Model of an ion on a combination sideband and a blue sideband with a Stark term and a Kerr term: lowest level of a sector

A doublet (σz = ±1, σ₊ = σ₋† = |↑⟩⟨↓|) couples to untruncated oscillators a and b. In units of a's quantum,
H = a†a + b†b + 2.5σz − 0.5σz a†a + 0.25a†²a² + 0.6(abσ₊ + a†b†σ₋) + 0.4(a†σ₊ + aσ₋).
Enclose the lowest energy E among the states that H connects to |0,0,↓⟩ (no quanta in a, none in b).

Bounds are rounded outwards (lower ones down, upper ones up). Gaps, misses and percentage errors come from the printed numbers.

abσ₊ annihilates |0,0,↓⟩, and a†σ₊ and a†b†σ₋ alternately generate |0,0,↓⟩, |1,0,↑⟩, |2,1,↓⟩, |3,1,↑⟩, |4,2,↓⟩, …. In this chain d(n) = ⟨n|H|n⟩ and β(n) = ⟨n−1|H|n⟩², counting sites from 0.
|2j,j,↓⟩: d(2j) = 2j + j − 2.5 + 0.5(2j) + 0.25(2j)(2j−1) = j² + 3.5j − 2.5, β(2j) = 0.36j(2j).
|2j+1,j,↑⟩: d(2j+1) = (2j+1) + j + 2.5 − 0.5(2j+1) + 0.25(2j+1)(2j) = j² + 2.5j + 3, β(2j+1) = 0.16(2j+1).
Thus d = −2.5, 3, 2, 6.5, 8.5, 12, 17, 19.5, … and β = 0, 0.16, 0.72, 0.48, 2.88, 0.8, 6.48, 1.12, ….

For any weight q > 0, a link can lower the energy by at most qψ(n)² + (β/q)ψ(n−1)², by a completed square. So H ≥ diag R, with R(n) = d(n) − q(n) − β(n+1)/q(n+1) and q(0) = 0. The weights q(2j) = 2j and q(2j+1) = 2.5(2j+1) give
R(2j) = j² + 3.5j − 2.5 − 2j − 0.064 = j² + 1.5j − 2.564,
R(2j+1) = j² + 2.5j + 3 − 2.5(2j+1) − 0.36(j+1) = j² − 2.86j + 0.14.
So R = −2.564, 0.14, −0.064, −1.72, 4.436, … and E ≥ R(0) = −2.564.

Now keep sites 0 to 3 exact. For the tail, q(2j) = 2(2j) and q(2j+1) = 2(2j+1) give
R(2j) = j² + 3.5j − 2.5 − 2(2j) − 0.08 = j² − 0.5j − 2.58,
R(2j+1) = j² + 2.5j + 3 − 2(2j+1) − 0.18(j+1) = j² − 1.68j + 0.82.
Beyond site 3, R(n) ≥ R(4) = 0.42 ≥ x = −2.53, so there the pivots of H − x, eliminated inwards by p(n) = d(n) − x − β(n+1)/p(n+1), are at least q(n). From q(4) = 8, rounding down:
p(3): 9.03 − 2.88/8 → 8.67
p(2): 4.53 − 0.48/8.67 → 4.4746
p(1): 5.53 − 0.72/4.4746 → 5.369
p(0): 0.03 − 0.16/5.369 → 0.0001
All are positive, so E ≥ −2.53. The state ψ = (200, −15, 3) has Σψ² = 40234 and Σdψ² = −100000 + 675 + 18 = −99307, and the links subtract 2(3000√0.16 + 45√0.72) ≥ 2476.3, so ⟨H⟩ ≤ (−99307 − 2476.3)/40234 ≤ −2.5297.

The coupling lowers the level by S = d(0) − E ≈ 0.0298. Each row is a separate certificate, whose pivots keep more digits than the worked ones.
last site kept | lower (pivots) | upper (chain cut there) | gap/S | time
1 | −2.52991 | −2.52893 | 0.033 | 3 ms
2 | −2.529807 | −2.529790 | 5.7e-4 | 4 ms
3 | −2.52980134 | −2.52980089 | 1.5e-5 | 4 ms
4 | −2.5298012122 | −2.5298012098 | 8.1e-8 | 4 ms

The bound −2.564 misses by 115% of S, of which 45% is ⟨R⟩ − R(0) and 55% the dropped squares. Uncertified, ⟨a†a⟩ ≈ 0.00592, ⟨b†b⟩ ≈ 2.00e-4 and ⟨σz⟩ ≈ −0.989.

Second-order perturbation theory about site 0 gives −2.5 − 0.16/5.5 ≈ −2.5290909, which is too high by 2.4% of S. Fourth order adds (0.16/5.5²)(0.16/5.5 − 0.72/4.5) ≈ −0.0006924, and the sum, −2.5297833, is too high by 0.060% of S.

With the couplings scaled by λ, new round weights, and the miss and S taken from each row's upper bound:
λ | bound from the least R | E | its miss/S
0.25 | −2.50400 | [−2.50183, −2.50182] | 120%
0.5 | −2.51600 | [−2.50732, −2.50731] | 119%
1.5 | −2.6440 | [−2.5692, −2.5691] | 108%
2 | −2.756 | [−2.629, −2.628] | 100%
3 | −3.220 | [−2.836, −2.835] | 115%